Overlapping pair projectors on a graph of six sites and seven bonds

Each site has d states, and Pᵢⱼ projects two sites on the pair state (i,j) = Σₖ|kk⟩/√d. Enclose the lowest eigenvalue E₀ of
  (a) H = −3P₁₂ − 3P₁₃ − 3P₁₄ − 2P₂₅ − 2P₃₅ − 2P₄₅ − 2P₅₆, with d = 5
  (b) H = −2P₁₂ − 2P₁₃ − 2P₁₄ − P₂₅ − P₃₅ − 2P₄₅ − 2P₅₆, with d = 4
  (c) H = −P₁₂ − P₁₃ − P₁₄ − P₂₅ − P₃₅ − P₄₅ − P₅₆, with d = 3
  (d) H = −P₁₂ − 2P₁₃ − 2P₁₄ − 2P₂₅ − 2P₃₅ − 2P₄₅ − P₅₆, with d = 5

Bounds, including intermediate ones, are rounded outwards (lower ones down, upper ones up). Percentages come from the rounded numbers as printed.

(a) Giving each term its own lowest eigenvalue, E₀ ≥ −17. Two projectors that share a site obey PP′P = P/d², so their ranges overlap by 1/d. Divide each bond's coupling into weights w for its two ends. Around one site, Σ wP is then at most the top eigenvalue of the Gram matrix with diagonal w and other entries √(ww′)/d. That matrix is diagonal plus rank one, so a number λ, no less than any w, is at least that eigenvalue if Σ w/(dλ − (d − 1)w) ≤ 1. Split −H into the left sides of
  3P₁₂ + 3P₁₃ + 3P₁₄ ≤ 4.2, as 3/9 + 3/9 + 3/9 = 1
  2P₂₅ + 2P₃₅ + 2P₄₅ + 2P₅₆ ≤ 3.2, as 2/8 + 2/8 + 2/8 + 2/8 = 1
So E₀ ≥ −37/5 = −7.4.

For an upper bound, take a + b + c with a = (1,2)(3,4)(5,6), b = (1,3)(2,4)(5,6), c = (1,4)(2,3)(5,6). Two such products, drawn together, form loops, and overlap by d^(loops − pairs). Pᵢⱼ multiplies that by 1 if i and j are an odd number of steps apart on a loop, by 1/d if an even number, and by 1/d² if on different loops. So
  ⟨a|H|a⟩ = −(5 + 12/25) = −137/25
  ⟨a|b⟩ = 1/5, ⟨a|H|b⟩ = −(1/5)(8 + 3/5 + 6/25) = −221/125
  ⟨a|c⟩ = 1/5, ⟨a|H|c⟩ = −(1/5)(8 + 3/5 + 6/25) = −221/125
  ⟨b|H|b⟩ = −(5 + 12/25) = −137/25
  ⟨b|c⟩ = 1/5, ⟨b|H|c⟩ = −(1/5)(8 + 3/5 + 6/25) = −221/125
  ⟨c|H|c⟩ = −(5 + 12/25) = −137/25
and ⟨H⟩ = [−137/25 + 2·(−221/125) + 2·(−221/125) − 137/25 + 2·(−221/125) − 137/25]/[1 + 2·(1/5) + 2·(1/5) + 1 + 2·(1/5) + 1] = −6.44.

Hence −7.4 ≤ E₀ ≤ −6.44, a gap of 17% of the trial energy's depth below the spectrum's mean (at −17/25).

(b) Term by term, E₀ ≥ −12. Split −H into the left sides of
  2P₁₂ + 2P₁₃ + 2P₁₄ ≤ 3, as 2/6 + 2/6 + 2/6 = 1
  P₂₅ + P₃₅ + 2P₄₅ + 2P₅₆ ≤ 2.82, as 1/8.28 + 1/8.28 + 2/5.28 + 2/5.28 ≤ 0.9992
So E₀ ≥ −5.82.

For an upper bound, take a + b + c with a = (1,2)(3,4)(5,6), b = (1,3)(2,4)(5,6), c = (1,4)(2,3)(5,6). So
  ⟨a|H|a⟩ = −(4 + 8/16) = −9/2
  ⟨a|b⟩ = 1/4, ⟨a|H|b⟩ = −(1/4)(6 + 2/4 + 4/16) = −27/16
  ⟨a|c⟩ = 1/4, ⟨a|H|c⟩ = −(1/4)(6 + 2/4 + 4/16) = −27/16
  ⟨b|H|b⟩ = −(4 + 8/16) = −9/2
  ⟨b|c⟩ = 1/4, ⟨b|H|c⟩ = −(1/4)(6 + 2/4 + 4/16) = −27/16
  ⟨c|H|c⟩ = −(4 + 8/16) = −9/2
and ⟨H⟩ = [−9/2 + 2·(−27/16) + 2·(−27/16) − 9/2 + 2·(−27/16) − 9/2]/[1 + 2·(1/4) + 2·(1/4) + 1 + 2·(1/4) + 1] = −21/4 = −5.25.

Hence −5.82 ≤ E₀ ≤ −5.25, a gap of 13% of the trial energy's depth below the spectrum's mean (at −3/4). Numerically (uncertified) E₀ ≈ −5.7393, so the upper bound has 86% of the slack.

(c) Term by term, E₀ ≥ −7. Split −H into the left sides of
  P₁₂ + P₁₃ + P₁₄ ≤ 5/3, as 1/3 + 1/3 + 1/3 = 1
  P₂₅ + P₃₅ + P₄₅ + P₅₆ ≤ 2, as 1/4 + 1/4 + 1/4 + 1/4 = 1
So E₀ ≥ −11/3 ≥ −3.6667.

For an upper bound, take a + b + c with a = (1,2)(3,4)(5,6), b = (1,3)(2,5)(4,6), c = (1,2)(3,5)(4,6). So
  ⟨a|H|a⟩ = −(2 + 5/9) = −23/9
  ⟨a|b⟩ = 1/9, ⟨a|H|b⟩ = −(1/9)(5 + 2/3) = −17/27
  ⟨a|c⟩ = 1/3, ⟨a|H|c⟩ = −(1/3)(3 + 1/3 + 3/9) = −11/9
  ⟨b|H|b⟩ = −(2 + 5/9) = −23/9
  ⟨b|c⟩ = 1/3, ⟨b|H|c⟩ = −(1/3)(4 + 3/9) = −13/9
  ⟨c|H|c⟩ = −(2 + 5/9) = −23/9
and ⟨H⟩ = [−23/9 + 2·(−17/27) + 2·(−11/9) − 23/9 + 2·(−13/9) − 23/9]/[1 + 2·(1/9) + 2·(1/3) + 1 + 2·(1/3) + 1] = −385/123 ≤ −3.1300.

Hence −3.6667 ≤ E₀ ≤ −3.1300, a gap of 23% of the trial energy's depth below the spectrum's mean (at −7/9). Numerically E₀ ≈ −3.6365, so the upper bound has 94% of the slack.

(d) Term by term, E₀ ≥ −12. Split −H into the left sides of
  P₁₂ + 2P₁₃ + 2P₁₄ ≤ 2.51, as 1/8.55 + 2/4.55 + 2/4.55 ≤ 0.9961
  2P₂₅ + 2P₃₅ + 2P₄₅ + P₅₆ ≤ 2.93, as 2/6.65 + 2/6.65 + 2/6.65 + 1/10.65 ≤ 0.9962
So E₀ ≥ −5.44.

For an upper bound, take a + b + c with a = (1,3)(2,5)(4,6), b = (1,3)(2,6)(4,5), c = (1,4)(2,6)(3,5). So
  ⟨a|H|a⟩ = −(4 + 8/25) = −108/25
  ⟨a|b⟩ = 1/5, ⟨a|H|b⟩ = −(1/5)(6 + 1/5 + 5/25) = −32/25
  ⟨a|c⟩ = 1/25, ⟨a|H|c⟩ = −(1/25)(11 + 1/5) = −56/125
  ⟨b|H|b⟩ = −(4 + 8/25) = −108/25
  ⟨b|c⟩ = 1/5, ⟨b|H|c⟩ = −(1/5)(8 + 4/25) = −204/125
  ⟨c|H|c⟩ = −(4 + 8/25) = −108/25
and ⟨H⟩ = [−108/25 + 2·(−32/25) + 2·(−56/125) − 108/25 + 2·(−204/125) − 108/25]/[1 + 2·(1/5) + 2·(1/25) + 1 + 2·(1/5) + 1] = −492/97 ≤ −5.0721.

Hence −5.44 ≤ E₀ ≤ −5.0721, a gap of 8.0% of the trial energy's depth below the spectrum's mean (at −12/25).